Barta bounds for the 4dπ level of BH⁵⁺ at R = 6

An electron in ℝ³ has H = −½Δ − 5/r_A − 1/r_B in atomic units, with A and B fixed 6 apart. With ξ = (r_A+r_B)/6 and η = (r_B−r_A)/6, 4dπ is ρe^(iφ)f(ξ)g(η), in cylindrical ρ and φ, where f has one node and g has one node. We enclose its energy E without any integral.

Bounds are rounded outwards (lower ones down, upper ones up). Gaps come from the printed bounds.

For E = −(1/18)p², 2r_Ar_B(H−E) acts on fg as the sum of
X = −(ξ²−1)∂² − 4ξ∂ + p²(ξ²−1) − 36ξ and Y = −(1−η²)∂² + 4η∂ + p²(1−η²) − 24η.
X's second eigenvalue α and Y's second β grow with p and cancel at 4dπ, so α + β ≥ 0 at some p proves E ≥ −(1/18)p². Barta's inequality, applied between the nodes, keeps them within the ranges of Xf/f and Yg/g for trial functions with the right numbers of nodes. These ratios have poles unless Xf and Yg vanish at the nodes.

From below, take p = 4.108, t = (ξ−1)/(ξ+1) in [0,1), and f = (ξ+1)^(2.382) e^(−4.108ξ)h(t). Then Xf/f has the term (8.216×4.382 − 36)ξ ≥ 0.002512, and the rest is −24.3345 − 8.0559t − [t(1−t)²h″ + (2 − 13.668t − 4.764t²)h′]/h. Put h = (t−0.142)exp(∫v dt) with v ≈ 0.1766, which makes Xf vanish at 0.142. That makes the rest
−10.6032 − 0.2535t + 0.5504t² − 0.0312t³,
whose turning and end values are −10.6032 at t = 0, −10.6327 at 0.23 and −10.3374 at 1. Adding the ξ term's 0.002512, α ≥ −10.631.
Put g = (η−0.784)exp(∫v dη) with v = ℓ + (η−0.784)(0.104), where ℓ ≈ 4.0691 has the least degree that makes Yg vanish at 0.784. Then Yg/g = 16.8757 − 24η − 16.8757η² − (1−η²)(16.0046 + 0.8294η + 0.0108η²) + 4η(3.9876 + 0.104η) − (−10.1723 − 8.1382η − 0.208η²), the last bracket coming from differentiating the factor (η−0.784). That is
11.0434 − 0.7410η − 0.2579η² + 0.8294η³ + 0.0108η⁴,
whose turning and end values are 10.7079 at η = −1, 11.2495 at −0.45, 10.6825 at 0.65 and 10.8847 at 1. So β ≥ 10.682, α + β ≥ 0.051, and E ≥ −(1/18)(4.108)² ≥ −0.9376. Here and below, coefficients are shown rounded, but each step and value uses the exact ones.

From above, take p = 4.093, and f = (ξ+1)^(2.3977) e^(−4.093ξ)h(t). Then Xf/f has the term (8.186×4.3977 − 36)ξ ≤ −0.0004278, and the rest is −24.4230 − 8.1467t − [t(1−t)²h″ + (2 − 13.5766t − 4.7954t²)h′]/h. Put h = (t−0.1427)exp(∫v dt) with v ≈ 0.1670, which makes Xf vanish at 0.1427. That makes the rest
−10.7416 − 0.4914t + 0.5226t² − 0.0279t³,
whose turning and end values are −10.7416 at t = 0, −10.8602 at 0.49 and −10.7382 at 1. Adding the ξ term's −0.0004278, α ≤ −10.738.
Put g = (η−0.7835)exp(∫v dη) with v = ℓ + (η−0.7835)(0.019), where ℓ ≈ 4.0582 has the least degree that makes Yg vanish at 0.7835. Then Yg/g = 16.7526 − 24η − 16.7526η² − (1−η²)(16.3677 + 0.1536η + 0.0004η²) + 4η(4.0434 + 0.019η) − (−10.3213 − 8.1165η − 0.038η²)
= 10.7062 + 0.1363η − 0.2713η² + 0.1536η³ + 0.0004η⁴,
whose turning and end values are 10.1454 at η = −1, 10.7273 at 0.36, 10.7204 at 0.81 and 10.7252 at 1. So β ≤ 10.728, α + β ≤ −0.01, and E ≤ −(1/18)(4.093)² ≤ −0.9307.

At p = 4.108, α's floor −10.631 becomes −22.78 with the node 0.142 at 0.132 and −12.90 with the node 0.142 at 0.152. At p = 4.108, β's floor 10.682 becomes 3.87 with the node 0.784 at 0.734, −0.47 with the node 0.784 at 0.834 and 9.96 without the coefficient 0.104. Without (ξ+1)^(2.382), Xf/f would fall like −19.568ξ and give no bound.

Tuning p, the nodes and the polynomials in the two exponents, of the listed degrees in t and η, gives these bounds on E. It starts from a fit to the finite-difference results below. The slack is how far the floors lie under α and β at the true p.
degrees | lower | upper | gap/(−E) | slack under α, β | time
1, 1 | −0.952 | −0.930 | 2.4% | 0.009, 0.5 | 0.1 s
1, 2 | −0.9360 | −0.9310 | 0.54% | 0.009, 0.1 | 0.1 s
2, 3 | −0.93335 | −0.93287 | 0.051% | 0.001, 0.02 | 0.2 s
2, 4 | −0.93303 | −0.93289 | 0.015% | 0.001, 0.003 | 0.1 s
3, 5 | −0.932932 | −0.932910 | 0.0024% | 3×10⁻⁶, 0.0007 | 0.2 s
4, 7 | −0.9329146 | −0.9329133 | 0.00014% | <10⁻⁶, 4×10⁻⁵ | 0.5 s

Finite differences, uncertified, give E ≈ −0.932914 and α = −β ≈ −10.75, with f vanishing at t ≈ 0.143 and g vanishing at η ≈ 0.784.